Ising model on the edge-decorated honeycomb lattice, with J₁, W and h

The infinite edge-decorated honeycomb lattice has sites (2,0), (0,2) of type A and (3,0), (1,1), (0,3) of type B, repeated with periods (2,2) and (−2,4), with metric R² = x² + xy + y². Each site has a spin σ = ±1, and H = Σ J σᵢσⱼ + Σ W σᵢσⱼσₖ − Σ h σᵢ, counting each pair once, with couplings labelled by symmetry class. W acts on every image of the straight row (2,0), (1,1), (0,2) (3/5 per site).

class | R² | example | pairs per site
1 | 1 | (2,0) to (1,1), A–B | 6/5

Bound the ground-state energy per site, E₀, for (J₁, W, h) = (−8, 2, 1), (3, 1, 1) and (3, 1, 7).

With spatial averages M = ⟨σ⟩, C = ⟨σᵢσⱼ⟩ and T = ⟨σᵢσⱼσₖ⟩, the energy per site is E = (6/5)J₁C₁ + (3/5)WT − (2/5)hM_A − (3/5)hM_B. An inequality that holds in every state of a small cluster can be averaged over all the cluster's symmetry images. That makes it a linear constraint on these moments in any configuration, periodic or not. Below, a, b, c, … are the values on a cluster's sites, in order, and brackets give the classes of their pairs. Each step adds a constraint that the last optimum violates, and minimizes E again. The steps were picked from a wider search, with the final certificate known.

For (−8, 2, 1), E = −(2/5)M_A − (3/5)M_B − (48/5)C₁ + (6/5)T. Term by term, E ≥ −59/5 at the moments (M_A, M_B, C₁, T) = (1, 1, 1, −1).
On the straight row a (2,0), b (1,1), c (0,2) [types ABA], add these lines, whose means follow the arrows:
  −(a + c) → −2M_A
  −(ab + bc) → −2C₁
  2abc → 2T
Over 2³ states the least sum is −2, so L₁ = 1 − M_A − C₁ + T ≥ 0. It was −2 at the last optimum; now linear programming gives E ≥ −11 at (−1, 1, 1, −1).
On (2,0), (1,1) [types AB; in class 1], L₂ = ⟨(1+a)(1−b)⟩ = 1 + M_A − M_B − C₁ ≥ 0. It was −2; now E ≥ −49/5 at (−1, −1, 1, −1).
The certificate is E + 49/5 = L₁ + (3/5)L₂ + 8(1 − C₁) + (1/5)(1 + T), in which no term is negative. From above, a search of periodic cells suggests σ = −1 everywhere. Per cell 0 of 6 pairs are antiparallel, which matches the optimum, so E₀ = −49/5.
Relative to the ordering energy (a uniformly random configuration’s energy minus this one’s), 49/5, the gap went 20%, 12%, 0, and dropping one constraint reopens it to 20% (L₁) or 12% (L₂). For general couplings the multipliers are h on L₁, 3h/5 on L₂, (−6J₁ − 8h)/5 on (1 − C₁) and (3W − 5h)/5 on (1 + T). Varying h alone, the proof holds for 0 ≤ h ≤ 6/5. Above 6/5 the structure is beaten by σ = +1 everywhere, with moments (1, 1, 1, 1).

For (3, 1, 1), E = −(2/5)M_A − (3/5)M_B + (18/5)C₁ + (3/5)T. With L₁ and L₂, E ≥ −26/5 at (1, 1, −1, −1).
On the sites of L₂, L₃ = ⟨(1−a)(1−b)⟩ = 1 − M_A − M_B + C₁ ≥ 0. It was −2; now E ≥ −22/5 at (−1, 1, −1, −1).
On the sites of L₁, add:
  a + c → 2M_A
  ab + bc → 2C₁
  2abc → 2T
Over 2³ states the least sum is −2, so L₄ = 1 + M_A + C₁ + T ≥ 0. It was −2; now E ≥ −4 at (1, −1, −1, −1).
The certificate is E + 4 = (3/5)L₃ + (1/5)L₄ + (14/5)(1 + C₁) + (2/5)(1 + T). Take σ = +1 on type A and σ = −1 on type B. Per cell 6 of 6 pairs are antiparallel, which matches the optimum, so E₀ = −4.
Relative to the ordering energy, 4, the gap went 30%, 10%, 0, and dropping one constraint reopens it to 30% (L₃) or 10% (L₄). As M_A = 1 + L₄ − (1 + C₁) − (1 + T), and M_A ≤ 1 always, any configuration within ε of E₀ has 1 − (5/2)ε ≤ M_A ≤ 1.

For (3, 1, 7), E = −(14/5)M_A − (21/5)M_B + (18/5)C₁ + (3/5)T. With L₁ to L₄, E ≥ −24/5 at (0, 1, 0, −1).
The certificate is E + 24/5 = (16/5)L₃ + (2/5)L₄ + (1 − M_B) + (1/5)(1 + T). Take σ = −1 only where x − y ≡ 2 mod 3 (5-site cell). Per cell 3 of 6 pairs are antiparallel, which matches the optimum, so E₀ = −24/5.
Relative to the ordering energy, 24/5, dropping one constraint reopens the gap to 133% (L₃) or 17% (L₄). For general couplings the multipliers are (3J₁ + h)/5 on L₃, (3J₁ − h)/5 on L₄, (2h − 3J₁)/5 on (1 − M_B) and (3W + h − 3J₁)/5 on (1 + T). Varying W alone, the proof holds for W ≥ 2/3. Below 2/3 the structure is beaten by σ = −1 on type A and σ = +1 on type B, with moments (−1, 1, −1, 1).

The searches whose results were kept took 0.4 s.